Closed-walk bounds for the Kitaev model on a partly bond-decorated star lattice, K = (1, 2)

Spins 1/2, with their three Pauli matrices Γ, sit on the infinite star lattice with an extra site on each bond of one kind. Its 2D cell has twelve sites (A1 to A6, B1 to B6), and A6(0,1) is A6 shifted by (0,1) cells. Each cell's 15 bonds form two symmetry classes:
class 1, K₁ = 1: A1–B1, A1–B2, A2–B3, A2–B6, A3–B2, A3–B4, A4–B1, A4–B4, A5–B3, A5–B5, A6–B5, A6–B6 (making hexagons)
class 2, K₂ = 2: A1–A2, A3–A6(0,1), A4–A5(−1,1) (original bonds, making dimers)
A site uses a different Γ for each of its bonds in H = Σ K ΓᵢΓⱼ. Bound the ground-state energy per site, e, without assuming a flux sector.

Bounds are rounded outwards (lower ones down, upper ones up), and a tiny safety margin can shift even round values. Gaps come from the printed bounds.

Kitaev's mapping turns H into free Majorana fermions with conserved bond signs uᵢⱼ = −uⱼᵢ = ±1. For the best signs, e = −⟨|ε|⟩/2, averaged over the eigenvalues ε of Mᵢⱼ = iKuᵢⱼ. Row sums show |ε| ≤ 4. The moments μₙ = ⟨εⁿ⟩ count closed walks, and odd loops cancel against their reverses. Let w₁ be the mean product of iu around these loops, from −1 (π flux) to 1:
w₁: A1–B1–A4–B4–A3–B2, two hexagons a cell
With ΣK² = 6 at A1 and 2 at B1,
  μ₂ = 4
  μ₄ = 30
  μ₆ = 244 + 2w₁
  μ₈ = 2054 + 48w₁
  μ₁₀ = 17724 + 810w₁

Cauchy–Schwarz gives e ≥ −√μ₂/2 ≥ −1.0000. An even polynomial that touches t = |ε| from above at 1 and 3 uses more:
  171 + 235t² − 23t⁴ + t⁶ − 384t = (t − 1)²(t − 3)²(19 + 8t + t²) ≥ 0.
Averaging gives 384⟨|ε|⟩ ≤ 665 + 2w₁, which is at most 667, at w₁ = 1. So e ≥ −667/768 > −0.8685.

For a trial sector, take u = 1 along each bond as listed. Then w₁ = 1, and this sector has μ₄ = 30 and μ₆ = 246. Hölder's inequality gives e ≤ −√(μ₂³/μ₄)/2 ≤ −0.7302, and polynomials under |ε| of degree 8, 12, 16, 20 and 60 give −0.7719, −0.8134, −0.8234, −0.8285 and −0.8391. An uncertified band sum is −0.8392.

Any even polynomial above |ε| on [0, 4] bounds e from below once every loop is given its worst flux. A linear program picks one of each degree, and Sturm's theorem checks it. An entry keeps the bound of an earlier polynomial, of the same or a lower degree, where that is higher. The last two columns describe the uncertified optimum, and like the gap they use the loop relations.
degree | loop types | e ≥ | with loop relations | relative gap to −0.8391 | touches at t | w₁
2 | 0 | −1.0000 | −1.0000 | 19% | 2.0 | –
4 | 0 | −0.9443 | −0.9443 | 13% | 1.7, 4.0 | –
6 | 1 | −0.8650 | −0.8650 | 3.1% | 0.9, 2.9 | 1
8 | 1 | −0.8565 | −0.8565 | 2.1% | 0.8, 2.8, 4.0 | 1
10 | 1 | −0.8452 | −0.8452 | 0.73% | 0.6, 2.5, 3.1 | 1
12 | 1 | −0.8445 | −0.8445 | 0.64% | 0.6, 2.4, 3.1, 4.0 | 1
14 | 2 | −0.8427 | −0.8427 | 0.43% | 0.6, 1.8, 2.6, 3.1 | 1
16 | 2 | −0.8421 | −0.8421 | 0.36% | 0.6, 1.6, 2.6, 3.1, 4.0 | 1
18 | 3 | −0.8401 | −0.8401 | 0.12% | 0.5, 1.1, 2.5, 2.9, 3.2 | 1
20 | 5 | −0.8400 | −0.8399 | 0.095% | 0.5, 1.0, 2.5, 2.9, 3.2, 4.0 | 1
The 15 loop relations at degree 20 are the linear inequalities that follow when two loops' signs fix that of a third.

The best lower bound is the table's entry for degree 20 with loop relations, from a separate polynomial that isn't printed. So −0.8399 ≤ e ≤ −0.8391. At degree 20 with the loop relations, w₁ ≤ 0.88 would force e ≥ −0.8390, so over 94% of those hexagons have zero flux.